Lowest level of an octomino with repulsive and attractive walls

A B ·
C D E
F G H

In the union of these 8 unit squares, a particle has the energy ∫|∇ψ|² + ∮αψ², so that ∂ψ/∂n + αψ = 0 on the boundary. Here α = −1 along the right of B; and α = 0.5 on every other wall. Bound the lowest eigenvalue λ, in the continuum, and decide its sign. Also bound s = ∫ψ² over the wall with α = −1, for the normalized ground state.

Bounds are rounded outwards (lower ones down, upper ones up). Gaps and the bounds on s come from the printed numbers.

A constant ψ gives λ ≤ (0.5×11 − 1×1)/8 = 9/16. Along a straight run of squares, the energy per unit probability is at least the lowest level of an interval with the same length and end coefficients.

direction | runs | length | α at the ends | level ≥
along x | AB | 2 | −1, 0.5 | −1.0240
along x | CDE, FGH | 3 | 0.5, 0.5 | 0.2644
along y | ACF, BDG | 3 | 0.5, 0.5 | 0.2644
along y | EH | 2 | 0.5, 0.5 | 0.4267

No square's two runs are cheaper than A's, so slicing gives λ ≥ −0.7596.

From above, try a piecewise bilinear ψ with these corner values:

 5  8 18  ·
 6 10 12  5
 6  8  8  6
 4  5  5  4

Summed over A to H, ∫|∇ψ|² = (88 + 304 + 64 + 64 + 160 + 52 + 54 + 52)/6 = 419/3 and ∫ψ² = (1936 + 5320 + 2056 + 3280 + 2236 + 1216 + 1548 + 1216)/36 = 4702/9. The integral of ψ² is 228 where α = −1 and 1529/3 where α = 0.5. So λ ≤ 2997/9404 ≤ 0.3187.

Hersch's method gives each shared edge its own number p, and adds p∫ψ² over that edge to the energy on one side and −p∫ψ² on the other, which changes nothing in total. Each square then separates into intervals with these Robin coefficients at their ends (α at walls), and λ is at least the lowest square's level. The table gives each interval's two coefficients and its ground state, with rounded constants and coordinates measured within the square, and adds up the exact levels, each rounded down.

square | x ends: ground state | y ends: ground state | level ≥
A | (0.5, −0.63): cosh(0.682x + 0.94) | (0.12, 0.5): cos(0.748y − 0.16) | −0.4646 + 0.5597 = 0.0951
B | (0.63, −1): cosh(1.06x + 0.68) | (0.9, 0.5): cos(1.11y − 0.68) | −1.1299 + 1.2252 = 0.0953
C | (0.5, −0.46): sinh(0.433x + 1.3) | (0.5, −0.12): cos(0.532y − 0.75) | −0.1876 + 0.2834 = 0.0958
D | (0.46, 0.78): cos(1.05x − 0.41) | (0.43, −0.9): cosh(1.00y + 0.46) | 1.1046 − 1.0048 = 0.0998
E | (−0.78, 0.5): cosh(0.858(1−x) + 0.67) | (0.41, 0.5): cos(0.918y − 0.42) | −0.7356 + 0.8434 = 0.1078
F | (0.5, −0.07): cos(0.587x − 0.71) | (0.5, −0.5): exp(0.5y) | 0.3444 − 0.2500 = 0.0944
G | (0.07, 0.18): cos(0.492x − 0.14) | (0.5, −0.43): sinh(0.376y + 0.98) | 0.2420 − 0.1418 = 0.1002
H | (−0.18, 0.5): cos(0.456x + 0.38) | (0.5, −0.41): sinh(0.334y + 0.81) | 0.2075 − 0.1117 = 0.0958

Hence λ ≥ 0.0944, set by F. Subdividing tightens this. Each row below uses the optimal p on its grid for the lower bound, and Rayleigh–Ritz with piecewise biquadratic functions for the upper one. The best trial state's kinetic energy is 0.583. Graded parts grow as 1:3:5:… from both ends.

parts per side | numbers p | functions | lower | upper | gap/kinetic energy | time
1 | 10 | 45 | 0.0970 | 0.1965 | 17% | 9 ms
2 equal | 52 | 153 | 0.1394 | 0.1834 | 7.5% | 20 ms
4 graded | 232 | 561 | 0.1641 | 0.1764 | 2.1% | 40 ms
8 graded | 976 | 2145 | 0.1718 | 0.1751 | 0.57% | 0.1 s
16 graded | 4000 | 8385 | 0.17403 | 0.17486 | 0.14% | 0.5 s

The attraction is too weak to pull λ below zero, which the printed certificate is the first to prove.

If α = −1 is changed to β, the old ground state shows that the new level is at most 0.17486 + (β + 1)s.

β | lower | upper | hence
−1.5 | −0.5371 | −0.5332 | s ≤ 1.43
−1.1 | 0.0789 | 0.0808 | s ≤ 0.960
−0.9 | 0.2502 | 0.2514 | s ≥ 0.753
−0.5 | 0.44008 | 0.44043 | s ≥ 0.530

The best biquadratic trial state has s = 0.848.